Handy–Bessis bounds for the double well x¹² + 4x⁸ + 0.5x⁴ − 6x²

A particle on the whole line has H = p² + V, with V = x¹² + 4x⁸ + 0.5x⁴ − 6x² and ħ = 2m = 1. V has local minima of −2.90 at x ≈ ±0.812; a local maximum of 0 at x = 0. Bound the lowest level, E₀.

Bounds, including derived ones, are rounded outwards (lower ones down, upper ones up). Widths come from the printed numbers.

The lowest state has no node, so μₜ = ∫xᵗψ dx are the moments of a positive measure. For a test function h, (H − E)h = R with
  R = −h″ + (x¹² + 4x⁸ + 0.5x⁴ − 6x² − E)h.
At E = E₀, ∫Rψ dx = 0. Taking h = xᵗ for even t gives
  μₜ₊₁₂ + 4μₜ₊₈ + 0.5μₜ₊₄ − 6μₜ₊₂ − Eμₜ − t(t − 1)μₜ₋₂ = 0
With μ₀ = 1, in terms of E, μ₂, μ₄, μ₆, μ₈ and μ₁₀,
  μ₁₂ = E + 6μ₂ − 0.5μ₄ − 4μ₈
  μ₁₄ = 2 + Eμ₂ + 6μ₄ − 0.5μ₆ − 4μ₁₀
  μ₁₆ = −4E − 12μ₂ + 2μ₄ + Eμ₄ + 6μ₆ + 15.5μ₈
  μ₁₈ = −8 − 4Eμ₂ + 6μ₄ + 2μ₆ + Eμ₆ + 6μ₈ + 15.5μ₁₀
  μ₂₀ = 15.5E + 45μ₂ − 7.75μ₄ − 4Eμ₄ + 32μ₆ − 60μ₈ + Eμ₈ + 6μ₁₀

Their Hankel matrix must be positive. For instance,
  μ₈μ₁₂ − μ₁₀² = Eμ₈ − μ₁₀² + 6μ₂μ₈ − 0.5μ₄μ₈ − 4μ₈² ≥ 0
  μ₁₀μ₁₄ − μ₁₂² = −E² + 2μ₁₀ − 12Eμ₂ + Eμ₄ + 8Eμ₈ − 4μ₁₀² + Eμ₁₀μ₂ + 6μ₁₀μ₄ − 0.5μ₁₀μ₆ − 36μ₂² + 6μ₂μ₄ + 48μ₂μ₈ − 0.25μ₄² − 4μ₄μ₈ − 16μ₈² ≥ 0
Where that fails, some h has R > 0, which the integral above forbids at E₀. At E = 0,
  h = x⁶ − 3x⁴ − 0.2x² + 4.85
  h″ = 30x⁴ − 36x² − 0.4
  R = x¹⁸ − 3x¹⁶ + 3.8x¹⁴ − 7.15x¹² − 0.3x¹⁰ + 11.9x⁸ + 17.9x⁶ − 26.375x⁴ + 6.9x² + 0.4
R is positive, with minimum 0.11 at x ≈ ±0.737. As h > 0 too, the local energy E + R/h exceeds E, and E₀ > 0 (Barta).
At E = 2.5,
  h = x⁶ − 10x⁴ + 40x² − 36
  h″ = 30x⁴ − 120x² + 80
  R = x¹⁸ − 10x¹⁶ + 44x¹⁴ − 76x¹² + 160.5x¹⁰ − 155x⁸ + 77.5x⁶ − 263x⁴ + 236x² + 10
R is positive, with minimum 10 at x = 0. Here h changes sign at x ≈ ±1.11. Kept only where h < 0, so that hR < 0, the test function is a trial state of energy below E, so E₀ < 2.5.
The table has the best bounds found as more moments are used, each with an exactly checked h. Diagonalization guides the search for E. The interval's width is relative to the first excitation energy, E₁ − E₀ ≈ 3.57.

moments up to | largest parity block | E₀ | width | seconds
x¹² | 4 | ≥ −3.0 | — | 0.03
x¹⁴ | 4 | ≥ −3.0 | — | 0.03
x¹⁶ | 5 | ≥ −2.2 | — | 0.03
x²⁰ | 6 | [0.13, 0.72] | 0.17 | 0.04
x²⁴ | 7 | [0.33, 0.452] | 0.034 | 0.05
x²⁸ | 8 | [0.394, 0.413] | 0.0053 | 0.06
x³² | 9 | [0.4006, 0.4039] | 9.2×10⁻⁴ | 0.07
x⁴⁰ | 11 | [0.40243, 0.402534] | 2.9×10⁻⁵ | 0.1

Any positive factor may multiply both the measure and the test function, which changes the recursion. With moments up to x²⁴, and factors scaled to the diagonalized state's size:

factor | E₀ | width
exp(−0.4x²) | [0.30, 0.435] | 0.038
exp(−x²) | [0.31, 0.434] | 0.035
exp(−2x²) | [0.378, 0.53] | 0.043
exp(−0.3x⁴) | [0.362, 0.410] | 0.013
exp(−x⁴) | [0.389, 0.4059] | 0.0047
exp(−2x⁴) | [−8.0, 0.59] | 2.4

With the factor exp(−x⁴),
  R = −h″ + 8x³h′ + (x¹² + 4x⁸ − 16x⁶ + 0.5x⁴ + 6x² − E)h
  μₜ₊₁₂ + 4μₜ₊₈ − 16μₜ₊₆ + 0.5μₜ₊₄ + 2(4t + 3)μₜ₊₂ − Eμₜ − t(t − 1)μₜ₋₂ = 0
At E = 0.34,
  h = x⁸ − 20x⁶ + 160x⁴ − 58x² + 334
  h′ = 8x⁷ − 120x⁵ + 640x³ − 116x
  h″ = 56x⁶ − 600x⁴ + 1920x² − 116
  R = x²⁰ − 20x¹⁸ + 164x¹⁶ − 154x¹⁴ + 1294.5x¹² − 2732x¹⁰ + 1263.66x⁸ + 657.8x⁶ − 563.4x⁴ + 103.72x² + 2.44
R is positive, with minimum 2.4 at x = 0. Also h > 0, so E₀ > 0.34.
At E = 0.5,
  h = x⁸ − 6x⁴ + 3x² − 14
  h′ = 8x⁷ − 24x³ + 6x
  h″ = 56x⁶ − 72x² + 6
  R = x²⁰ − 2x¹⁶ − 13x¹⁴ − 37.5x¹² + 178x¹⁰ − 107.5x⁸ − 58.5x⁶ + 62x⁴ − 13.5x² + 1
R is positive, with minimum 0.13 at x ≈ ±0.384. Here h changes sign at x ≈ ±1.62, so E₀ < 0.5.

moments up to | E₀ with this factor | width | seconds
x¹² | ≥ −12.3 | — | 0.03
x¹⁴ | [−1.4, 1.7] | 0.87 | 0.03
x¹⁶ | [0.27, 1.7] | 0.40 | 0.03
x²⁰ | [0.355, 0.47] | 0.032 | 0.04
x²⁴ | [0.389, 0.4059] | 0.0047 | 0.05
x²⁸ | [0.40224, 0.4043] | 5.8×10⁻⁴ | 0.07
x³² | [0.40231, 0.40258] | 7.6×10⁻⁵ | 0.08
x⁴⁰ | [0.40249389, 0.4024980] | 1.2×10⁻⁶ | 0.1

Perturbation theory about the oscillator 16x², whose lowest state is exp(−2x²), multiplies that state by 1 + h₁ + h₂ + …, with
  h₁ = (10162155x² − 868380x⁴ − 795200x⁶ − 681600x⁸ − 135168x¹⁰ − 81920x¹²)/7864320
Its partial sums, of the terms as rounded, compare with the best bounds on E₀ as follows.

order | energy term | sum | (sum − nearer bound)/(E₁ − E₀)
0 and 1 | ≈ 1.416 | 1.416 | 0.28
2 | ≈ −0.782 | 0.634 | 0.065
3 | ≈ 5.687 | 6.321 | 1.7
4 | ≈ −1009.330 | −1003.009 | −280

Let E* be the lowest level for odd states. With test functions x exp(−x⁴) h,
  R = −h″ + (8x³ − 2x⁻¹)h′ + (x¹² + 4x⁸ − 16x⁶ + 0.5x⁴ + 14x² − E)h
  μₜ₊₁₂ + 4μₜ₊₈ − 16μₜ₊₆ + 0.5μₜ₊₄ + 2(4t + 7)μₜ₊₂ − Eμₜ − t(t + 1)μₜ₋₂ = 0
  μ₁₂ = E − 14μ₂ − 0.5μ₄ + 16μ₆ − 4μ₈
  μ₁₄ = 6 + Eμ₂ − 30μ₄ − 0.5μ₆ + 16μ₈ − 4μ₁₀
  μ₁₆ = −4E + 76μ₂ + 2μ₄ + Eμ₄ − 110μ₆ + 15.5μ₈ + 16μ₁₀
At E = 3.8,
  h = x⁸ − 8x⁶ + 22x⁴ − 19.6x² + 30.6
  h′ = 8x⁷ − 48x⁵ + 88x³ − 39.2x
  h″ = 56x⁶ − 240x⁴ + 264x² − 39.2
  R = x²⁰ − 8x¹⁸ + 26x¹⁶ − 67.6x¹⁴ + 247.1x¹² − 356.4x¹⁰ − 52.8x⁸ + 471x⁶ − 320.3x⁴ + 62.88x² + 1.32
R is positive, with minimum 0.53 at x ≈ ±0.717. Also h > 0, so E* > 3.8.
At E = 4.14,
  h = x⁶ − 3.1x⁴ + 3x² − 4.8
  h′ = 6x⁵ − 12.4x³ + 6x
  h″ = 30x⁴ − 37.2x² + 6
  R = x¹⁸ − 3.1x¹⁶ + 7x¹⁴ − 33.2x¹² + 62.1x¹⁰ − 6.75x⁸ − 68.44x⁶ + 58.434x⁴ − 17.62x² + 1.872
R is positive, with minimum 0.039 at x ≈ ±0.852. Here h changes sign at x ≈ ±1.63, so E* < 4.14.
Moments up to x⁴⁰ put E* in [3.9732300, 3.973237], and E* − E₀ in [3.5707320, 3.5707432].